Stability against breakup of charges (+3, +3, −2, −2) of masses (2, 1, 1, 1) in a plane

Four point charges move in a continuous plane, with H = Σ pᵢ²/2mᵢ + Σᵢ<ⱼ qᵢqⱼ/rᵢⱼ and ħ = 1. Particles 1 to 4 have charges +3, +3, −2, −2 and masses 2, 1, 1, 1. E is the bottom of the spectrum, at zero total momentum, with identical particles symmetric in space. Labels such as 13 name groups of particles. Is there a bound state, and by how much?

All bounds are rounded outwards (lower ones down, upper ones up), with T and the required −V rounded up. Percentages come from the printed numbers and, except the first trial function's, are rounded down.

By the HVZ theorem the continuum starts at the lowest breakup into two fragments. A trial energy proves binding only against lower bounds on those. A fragment with no attraction counts as 0, and a pair with attraction −g/r and ν = 1/mᵢ + 1/mⱼ has −2g²/ν. Triples are bounded below by a verified local energy (Barta) or by their pairs. Upper bounds come from Gaussians or from their own breakups. Rounded outwards:
13, 14: g = 6, ν = 1.5, energy −48
23, 24: g = 6, ν = 2, energy −36
123, 124: [−48.083, −48.000], not shown to be below its pair 13
134: [−64.978, −64.560], at least 34% below its pair 13
234: [−49.163, −48.904], at least 35% below its pair 23

The breakups, up to symmetry, are:
fragments | their charges | energy
13 + 24 | +1, +1 | −84
134 + 2 | −1, +3 | [−64.978, −64.560]
234 + 1 | −1, +3 | [−49.163, −48.904]
123 + 4 | +4, −2 | [−48.083, −48.000]
12 + 34 | +6, −4 | 0
The lowest is 13 + 24.

A first trial function is exp(−Σ aᵢⱼrᵢⱼ²), with a₁₃ = a₁₄ = 14, a₂₃ = a₂₄ = 2.5 and the rest zero. Its kinetic energy is Σaν ≈ (2 × 14 × 1.5 + 2 × 2.5 × 2) ≈ 52.0. Each ⟨1/r⟩ is √(2π/Ω), where Ω is the pair's resistance in a network of conductances aᵢⱼ: Ω₁₂ = 0.2357, Ω₁₃ = Ω₁₄ = 0.06602, Ω₂₃ = Ω₂₄ = 0.2303, Ω₃₄ = 0.1212. The potential energy is 9 × 5.163 − 12 × 9.756 − 12 × 5.223 + 4 × 7.200 ≈ −104.5. The total, about −52.5, is 38% short of −84.000.

Sums of such Gaussians, symmetrized and with every aᵢⱼ locally optimized as a random search adds terms, under a growing cap on their widths, give in ball arithmetic the upper bounds U. Margins are relative, and rounded down.
Gaussians | U | margin below −84.000 | seconds
1 | −65.2 | −22.4% | 0.06
3 | −78.9 | −6.08% | 0.2
8 | −85.7 | 2.02% | 0.5
20 | −87.898 | 4.64% | 1.2
60 | −88.323 | 5.14% | 2.8
200 | −88.361 | 5.19% | 12

U first passes −84.000 with eight Gaussians. The system is bound, by at least 4.36. A separate splitting of H into triples gives E ≥ −104.55, so the binding energy is at most 20.6.

In the last trial state (⟨1/r⟩ is rounded so as to raise the energy, and ⟨r⟩ is uncertified):
pairs | qᵢqⱼ | ⟨1/r⟩ | ⟨r⟩ | ⟨r⟩ of the pair alone
12 | +9 | 4.8303 | 0.302 | –
13, 14 | −6 | 11.742 | 0.192 | 0.125
23, 24 | −6 | 8.6747 | 0.239 | 0.167
34 | +4 | 6.2017 | 0.269 | –
Its potential energy is thus V ≤ −176.72, and its kinetic energy is found to be T ≤ 35.824/m₁ + 17.918/m₂ + 26.267/m₃ + 26.267/m₄. For other masses the same state, best dilated, gives E ≤ −V²/(4T). That proves binding if it's below each breakup whose fragments don't have opposite charges, since a 1/r tail binds any that do. For example:
change | T | E ≤ | those breakups ≥ | verdict
m₁ × 0.8 | 92.842 | −84.09 | −80.31 (13 + 24) | bound
m₁ × 1.25 | 84.782 | −92.08 | −87.43 (13 + 24) | bound
m₂ × 0.8 | 92.844 | −84.09 | −80.00 (13 + 24) | bound
m₂ × 1.25 | 84.781 | −92.09 | −88.00 (13 + 24) | bound
m₃ × 0.8 | 94.931 | −82.24 | −80.00 (14 + 23) | bound
m₃ × 1.25 | 83.111 | −93.94 | −91.39 (13 + 24) | bound
m₃ and m₄ × 0.8 | 101.50 | −76.92 | −73.15 (13 + 24) | bound
m₃ and m₄ × 1.25 | 77.858 | −100.27 | −95.39 (13 + 24) | bound
At the original masses it's enough that −V ≥ 172.31 > √(4 × 88.364 × 84.000). The repulsions add up to at most 68.28 and can only raise thresholds, so they could all be 6.4% stronger.